Spectral gap of a quantum graph with 14 vertices and 16 wires

The wires are AB, BD, BE, DI, EG, EH, GH, JN of length 1; AC, AJ, CF, CK, DL, GJ, HI, IM of length 3. The Hamiltonian is −d²/dx², with ψ continuous and outgoing slopes that add up to zero at each vertex, so λ₁ = 0. Bound the gap λ₂. Does an extra wire raise it or lower it?

Bounds are rounded outwards (lower ones down, upper ones up). Percentages and ratios come from the printed bounds.

Cutting AC, CF, CK, DL, IM or JN disconnects the graph, so rearrangement compares it only with an interval of the same length 32 (Nicaise): λ₂ ≥ π²/1024 ≥ 0.00963.

From above, take ψ linear on each wire, with A = 0, B = −2, C = 8, D = −3, E = −3, F = 10, G = −3, H = −3, I = −4, J = −2, K = 10, L = −4, M = −5, N = −2.

wire | ℓ | ∫ψ′² | ∫ψ | ∫ψ²
AB | 1 | 4 | −1 | 4/3
AC | 3 | 64/3 | 12 | 64
AJ | 3 | 4/3 | −3 | 4
BD | 1 | 1 | −5/2 | 19/3
BE | 1 | 1 | −5/2 | 19/3
CF | 3 | 4/3 | 27 | 244
CK | 3 | 4/3 | 27 | 244
DI | 1 | 1 | −7/2 | 37/3
DL | 3 | 1/3 | −21/2 | 37
EG | 1 | 0 | −3 | 9
EH | 1 | 0 | −3 | 9
GH | 1 | 0 | −3 | 9
GJ | 3 | 1/3 | −15/2 | 19
HI | 3 | 1/3 | −21/2 | 37
IM | 3 | 1/3 | −27/2 | 61
JN | 1 | 0 | −2 | 4
all | 32 | 101/3 | 1/2 | 2302/3

With its mean removed, λ₂ ≤ (101/3)/(2302/3 − (1/2)²/32) = 12928/294653 ≤ 0.04388.

On all such functions, ∫ψ′² − 0.042∫ψ² has the diagonal (1.569, 2.958, 0.874, 2.263, 2.958, 0.2913, 2.263, 2.263, 1.569, 1.569, 0.2913, 0.2913, 0.2913, 0.986) and the off-diagonals −1.007 for ℓ = 1 and −0.3543 for ℓ = 3. Of its pivots 1.57, 2.31, 0.772, 1.81, 2.39, 0.126, 1.84, 0.713, 0.539, 0.756, −0.276, 0.160, 0.056, 0.150, one is negative, so these functions' gap exceeds 0.042. The rest of a general ψ vanishes at the vertices, adds its energy without a cross term, and costs at least π²/9. By Cauchy–Schwarz, 1/λ₂ ≤ 1/0.042 + 9/π², so λ₂ ≥ 0.04045. Dividing the wires into equal elements, the same two arguments give:

length | nodes | lower | upper | width/upper | time
1 | 30 | 0.04185 | 0.04204 | 0.45% | 2 ms
1/2 | 62 | 0.041879 | 0.041925 | 0.11% | 5 ms
1/4 | 126 | 0.041885 | 0.041897 | 0.029% | 10 ms
1/8 | 254 | 0.0418872 | 0.0418901 | 0.0069% | 60 ms

On a wire of length ℓ, a solution of energy k² is fixed by its end values, which allows an exact count. The number of levels below k² is Σ⌊kℓ/π⌋ plus the number of negative Gaussian pivots of the vertex matrix with diagonal Σ cot kℓ and off-diagonals −1/sin kℓ.

Here every kℓ is below π, so only the pivots count.

k | pivots, A to N | count
0.20466 | 7.66, 11.3, 3.75, 8.85, 11.7, 0.603, 8.96, 3.47, 2.60, 3.59, −1.51, 0.749, 0.189, 0.0021 | 1
0.20467 | 7.65, 11.3, 3.75, 8.85, 11.7, 0.603, 8.96, 3.47, 2.60, 3.58, −1.51, 0.749, 0.189, −0.0020 | 2

The count alone gives 0.0418857 ≤ λ₂ ≤ 0.0418899, and its lower bound is 4.3 times the first one. The elements' best lower bound is sharper, so in all 0.0418872 ≤ λ₂ ≤ 0.0418899.

An extra wire adds both a connection and some length. The same count is repeated for four of the 91 pairs of vertices, starting where the trial ψ differs most.

added | ℓ | trial ψ at its vertices | new λ₂ ≥ | new λ₂ ≤ | change of midpoint
FM | 1 | 10, −5 | 0.072975 | 0.072976 | +74%
FM | 3 | 10, −5 | 0.063434 | 0.063435 | +51%
FM | 8 | 10, −5 | 0.044956 | 0.044957 | +7.3%
CH | 1 | 8, −3 | 0.098374 | 0.098375 | +135%
CH | 3 | 8, −3 | 0.073810 | 0.073811 | +76%
CH | 8 | 8, −3 | 0.050550 | 0.050552 | +21%
GM | 1 | −3, −5 | 0.041859 | 0.041860 | −0.07%
GM | 3 | −3, −5 | 0.040400 | 0.040401 | −3.6%
GM | 8 | −3, −5 | 0.036225 | 0.036226 | −14%
IM | 1 | −4, −5 | 0.041243 | 0.041244 | −1.5%
IM | 3 | −4, −5 | 0.039267 | 0.039268 | −6.3%
IM | 8 | −4, −5 | 0.033395 | 0.033396 | −20%

Among these, the largest rise is 135%, for CH of length 1, and the largest fall is 20%, for IM of length 8.